Four particles on a line with contact forces, of masses 1, 1, 3 and 3

In the 1D continuum (ħ = 1), four particles with masses 1, 1, 3 and 3 have
H = p₁²/2 + p₂²/2 + p₃²/6 + p₄²/6 − 2δ(x₁₂) − 2δ(x₁₃) − 4δ(x₁₄) − 2δ(x₂₃) − δ(x₂₄) − 2δ(x₃₄).
E is the bottom of the spectrum at zero total momentum, with no exchange symmetry imposed. Here xᵢⱼ = xᵢ − xⱼ.

Final and intermediate bounds are rounded outwards (lower ones down, upper ones up). Percentage gaps come from the printed bounds.

1. Pairs. If the momentum k is conjugate to a separation x, the lowest level of ak² − gδ(x) is −g²/(4a). A sum of such terms is at least the sum of their minima, and repulsions can be dropped. If each particle splits its kinetic energy equally among its pairs, they get a = 1/3, 2/9, 2/9, 2/9, 2/9, 1/9, and E ≥ −(4/(1/3) + 2·4/(2/9) + 16/(2/9) + 1/(2/9) + 4/(1/9))/4 = −321/8 ≥ −40.13.

2. Local energy. The kinks of ψ = exp(−(1/4)(4|x₁₂| + 6|x₁₃| + 12|x₁₄| + 6|x₂₃| + 3|x₂₄| + 12|x₃₄|)) cancel every δ. With the particles in a given order, ψ decays along each gap at a rate that sums the coefficients across it. Let Q = Σ (change of rate at a particle)²/(its mass). With rates in units of 1/4, Hψ/ψ = −(1/32)Q. Up to symmetry the orders are
1234: rates 22, 27, 27; Q = 22² + 5² + 27²/3 = 752
1243: rates 22, 27, 24; Q = 22² + 5² + 3²/3 + 24²/3 = 704
1324: rates 22, 34, 27; Q = 22² + 12²/3 + 7² + 27²/3 = 824
1342: rates 22, 34, 13; Q = 22² + 12²/3 + 21²/3 + 13² = 848
1423: rates 22, 25, 24; Q = 22² + 3²/3 + 1² + 24²/3 = 680
1432: rates 22, 25, 13; Q = 22² + 3²/3 + 12²/3 + 13² = 704
2134: rates 13, 27, 27; Q = 13² + 14² + 27²/3 = 608
2143: rates 13, 27, 24; Q = 13² + 14² + 3²/3 + 24²/3 = 560
2314: rates 13, 25, 27; Q = 13² + 12²/3 + 2² + 27²/3 = 464
2413: rates 13, 34, 24; Q = 13² + 21²/3 + 10² + 24²/3 = 608
3124: rates 24, 34, 27; Q = 24²/3 + 10² + 7² + 27²/3 = 584
3214: rates 24, 25, 27; Q = 24²/3 + 1² + 2² + 27²/3 = 440
By Barta's inequality the worst order, 1342, gives E ≥ −(1/32)·848 = −26.5.

3. The same ψ as a trial state. An order's weight is its relative multiplicity (1 unless marked) over the product of its rates:
Σ weights = 1/16038 + 1/14256 + 1/20196 + 1/9724 + 1/13200 + 1/7150 + 1/9477 + 1/8424 + 1/8775 + 1/10608 + 1/22032 + 1/16200 ≤ 0.0010401,
Σ weights·Q = 752/16038 + 704/14256 + 824/20196 + 848/9724 + 680/13200 + 704/7150 + 608/9477 + 560/8424 + 464/8775 + 608/10608 + 584/22032 + 440/16200 ≥ 0.66874,
so E ≤ −(1/32)·0.66874/0.0010401 ≤ −20.09.

Result: −26.5 ≤ E ≤ −20.09. Relative to the trial state's total binding, 20.09, the gaps are 99.8% (equal shares) and 31.9% (local energy). Orders equivalent to 1342 hold 9.9% of ψ², and those equivalent to 1432, with the largest weight, hold 13.4%.

The same argument bounds each pair of fragments. Their largest Q add up to one of these values, each shown for one split:
234 and 1: 9² + 9²/3 + 18²/3 = 216
134 and 2: 18² + 6²/3 + 24²/3 = 528
124 and 3: 16² + 1² + 15²/3 = 332
123 and 4: 10² + 10² = 200
34 and 12: 12²/3 + 12²/3 + 4² + 4² = 128
24 and 13: 3² + 3²/3 + 6² + 6²/3 = 60
23 and 14: 6² + 6²/3 + 12² + 12²/3 = 240
So the break-up threshold is at least −(1/32)·528 = −16.5, and the cluster is bound by at least 3.59.

Second case. Four particles with masses 1, 3, 1 and 3 have
H = p₁²/2 + p₂²/6 + p₃²/2 + p₄²/6 − 2δ(x₁₂) − δ(x₁₄) − δ(x₂₄) − 4δ(x₃₄).

1. Pairs. If each particle splits its kinetic energy equally among its attractive pairs, they get a = 1/3, 11/36, 5/36, 5/9, and E ≥ −(4/(1/3) + 1/(11/36) + 1/(5/36) + 16/(5/9))/4 = −141/11 ≥ −12.82.

2. Local energy. The kinks of ψ = exp(−(3/4)(2|x₁₂| + |x₁₄| + 2|x₂₄| + 4|x₃₄|)) cancel every δ. With rates in units of 3/4, Hψ/ψ = −(9/32)Q. Up to symmetry the orders are
1234: rates 3, 3, 7; Q = 3² + 4² + 7²/3 = 124/3
1243: rates 3, 3, 4; Q = 3² + 1²/3 + 4² = 76/3
1324: rates 3, 7, 7; Q = 3² + 4² + 7²/3 = 124/3
1342: rates 3, 7, 4; Q = 3² + 4² + 3²/3 + 4²/3 = 100/3
1423: rates 3, 8, 4; Q = 3² + 5²/3 + 4²/3 + 4² = 116/3
1432: rates 3, 8, 4; Q = 3² + 5²/3 + 4² + 4²/3 = 116/3
2134: rates 4, 3, 7; Q = 4²/3 + 1² + 4² + 7²/3 = 116/3
2143: rates 4, 3, 4; Q = 4²/3 + 1² + 1²/3 + 4² = 68/3
2314: rates 4, 8, 7; Q = 4²/3 + 4² + 1² + 7²/3 = 116/3
2413: rates 4, 7, 4; Q = 4²/3 + 3²/3 + 3² + 4² = 100/3
3124: rates 4, 7, 7; Q = 4² + 3² + 7²/3 = 124/3
3214: rates 4, 8, 7; Q = 4² + 4²/3 + 1² + 7²/3 = 116/3
By Barta's inequality a worst order, 1234, gives E ≥ −(9/32)·(124/3) = −93/8 ≥ −11.63.

3. The same ψ as a trial state.
Σ weights = 1/63 + 1/36 + 1/147 + 1/84 + 1/96 + 1/96 + 1/84 + 1/48 + 1/224 + 1/112 + 1/196 + 1/224 = 5/36 ≤ 0.13889,
Σ weights·Q = (124/3)/63 + (76/3)/36 + (124/3)/147 + (100/3)/84 + (116/3)/96 + (116/3)/96 + (116/3)/84 + (68/3)/48 + (116/3)/224 + (100/3)/112 + (124/3)/196 + (116/3)/224 = 125/27 ≥ 4.6296,
so E ≤ −(9/32)·4.6296/0.13889 ≤ −9.37.

Result: −11.63 ≤ E ≤ −9.37. Relative to the trial state's total binding, 9.37, the gaps are 36.8% (equal shares) and 24.1% (local energy). Orders equivalent to 1234 hold 11.4% of ψ², and those equivalent to 1243, with the largest weight, hold 20.0%.

The same argument bounds each pair of fragments. Their largest Q add up to one of these values, each shown for one split:
234 and 1: 2²/3 + 4² + 6²/3 = 88/3
134 and 2: 1² + 4² + 5²/3 = 76/3
124 and 3: 3² + 1²/3 + 4²/3 = 44/3
123 and 4: 2² + 2²/3 = 16/3
34 and 12: 4² + 4²/3 + 2² + 2²/3 = 80/3
24 and 13: 2²/3 + 2²/3 = 8/3
23 and 14: 1² + 1²/3 = 4/3
So the break-up threshold is at least −(9/32)·(88/3) = −8.25, and the cluster is bound by at least 1.12.